Smearing bounds for a quantum plasma of two species

Point charges Z fill space on a rigid background of charge density −3/(4πr_s³), with Coulomb forces, in Hartree units. We bound the ground-state energy per particle, ε, at r_s = 0.1, 1.5, 6 and 15.

Species | Fixed share | Z | Mass | Statistics
A | 0.1 | 1 | 1 | Bose
B | 0.9 | 2 | 4 | Fermi, four flavours

Bounds are rounded outwards (lower ones down, upper ones up), and each species' trial energy is rounded up. Gaps come from the printed numbers.

Following Lieb and Narnhofer, smear each charge over a radius R, with a share Q(y) of it within yR. By Newton's theorem that lowers the repulsion, and with the self-energies Z²α/R added the electrostatic energy is positive. Here α = (1 + ∫₀¹Q²/y² dy)/2. The background costs ZβR²/(2r_s³) more, with β = ∫₀¹y² dQ. The best R = r_s∛(Zα/β) bounds the potential energy by −cZ^(5/3)/r_s, where c = (3/2)∛(α²β).

(a) The density ∝ (1 + y)(1 − y³) has Q = (28/23)y³ + (21/23)y⁴ − (14/23)y⁶ − (12/23)y⁷, so Q²/y² = (784/529)y⁴ + (1176/529)y⁵ + (441/529)y⁶ − (784/529)y⁷ − (1260/529)y⁸ − (504/529)y⁹ + (196/529)y¹⁰ + (336/529)y¹¹ + (144/529)y¹². Then 2α = 1 + 784/2645 + 196/529 + 63/529 − 98/529 − 140/529 − 252/2645 + 196/5819 + 28/529 + 144/6877 = 510006/378235, and β = 84/115 + 14/23 − 21/46 − 28/69 = 329/690. So ∛(α/β) = 1.122 and c ≤ 0.9011.

(b) The density ∝ y³(1 + 3y)(1 − y)² has Q = (28/3)y⁶ + 8y⁷ − 35y⁸ + (56/3)y⁹, so Q²/y² = (784/9)y¹⁰ + (448/3)y¹¹ − (1768/3)y¹² − (1904/9)y¹³ + (4571/3)y¹⁴ − (3920/3)y¹⁵ + (3136/9)y¹⁶. Then 2α = 1 + 784/99 + 112/9 − 136/3 − 136/9 + 4571/45 − 245/3 + 3136/153 = 11167/8415, and β = 7 + 56/9 − 28 + 168/11 = 49/99. So ∛(α/β) = 1.103 and c ≤ 0.9027.

(c) The density ∝ (1 + y²)(1 − y²)² has Q = (105/32)y³ − (63/32)y⁵ − (45/32)y⁷ + (35/32)y⁹, so Q²/y² = (11025/1024)y⁴ − (6615/512)y⁶ − (5481/1024)y⁸ + (3255/256)y¹⁰ − (2385/1024)y¹² − (1575/512)y¹⁴ + (1225/1024)y¹⁶. Then 2α = 1 + 2205/1024 − 945/512 − 609/1024 + 3255/2816 − 2385/13312 − 105/512 + 1225/17408 = 3780/2431, and β = 63/32 − 45/32 − 35/32 + 315/352 = 4/11. So ∛(α/β) = 1.288 and c ≤ 0.9053.

The uniform ball has α = β = 3/5 and c = 9/10, the best of these. Here ⟨Z^(5/3)⟩ = 0.1 + 0.9 × 3.1748 = 2.9573, which one radius for all would raise to ∛(⟨Z²⟩²⟨Z⟩) = ∛(3.7² × 1.9) = 2.9629. Ideal Fermi seas bound the kinetic energy by (0.9 × 0.10574)/r_s² = 0.095166/r_s². From above, fermions take the best of a Fermi sea, a polarized one and a polarized determinant of Gaussians on a bcc lattice while bosons take a Bogoliubov state or a bcc crystal of Gaussians. The species are either mixed but independent, or apart in neutral domains, and the table has each one's energy per particle.

r_s | 0.1 | 1.5 | 6 | 15
ε ≥, uniform balls of one radius | −17.15 | −1.736 | −0.4418 | −0.1774
ε ≥, (a) | −17.14 | −1.735 | −0.4415 | −0.1773
ε ≥, (b) | −17.18 | −1.738 | −0.4423 | −0.1776
ε ≥, (c) | −17.26 | −1.743 | −0.4436 | −0.1781
ε ≥, uniform balls with R ∝ ∛Z | −17.10 | −1.733 | −0.4410 | −0.1771
A mixed | −0.91 (Bogoliubov) | −0.082 (Bogoliubov) | −0.0326 (crystal) | −0.0164 (crystal)
B mixed | −0.76 (sea) | −1.301 (crystal) | −0.3953 (crystal) | −0.1684 (crystal)
ε ≤, mixed | −0.77 | −1.179 | −0.3590 | −0.1532
A apart | −2.03 (Bogoliubov) | −0.204 (Bogoliubov) | −0.0561 (Bogoliubov) | −0.0339 (crystal)
B apart | −0.58 (sea) | −1.319 (crystal) | −0.4018 (crystal) | −0.1712 (crystal)
ε ≤, apart | −0.72 | −1.207 | −0.3672 | −0.1574
best gap/(0.9⟨Z^(5/3)⟩/r_s) | 61% | 30% | 17% | 11%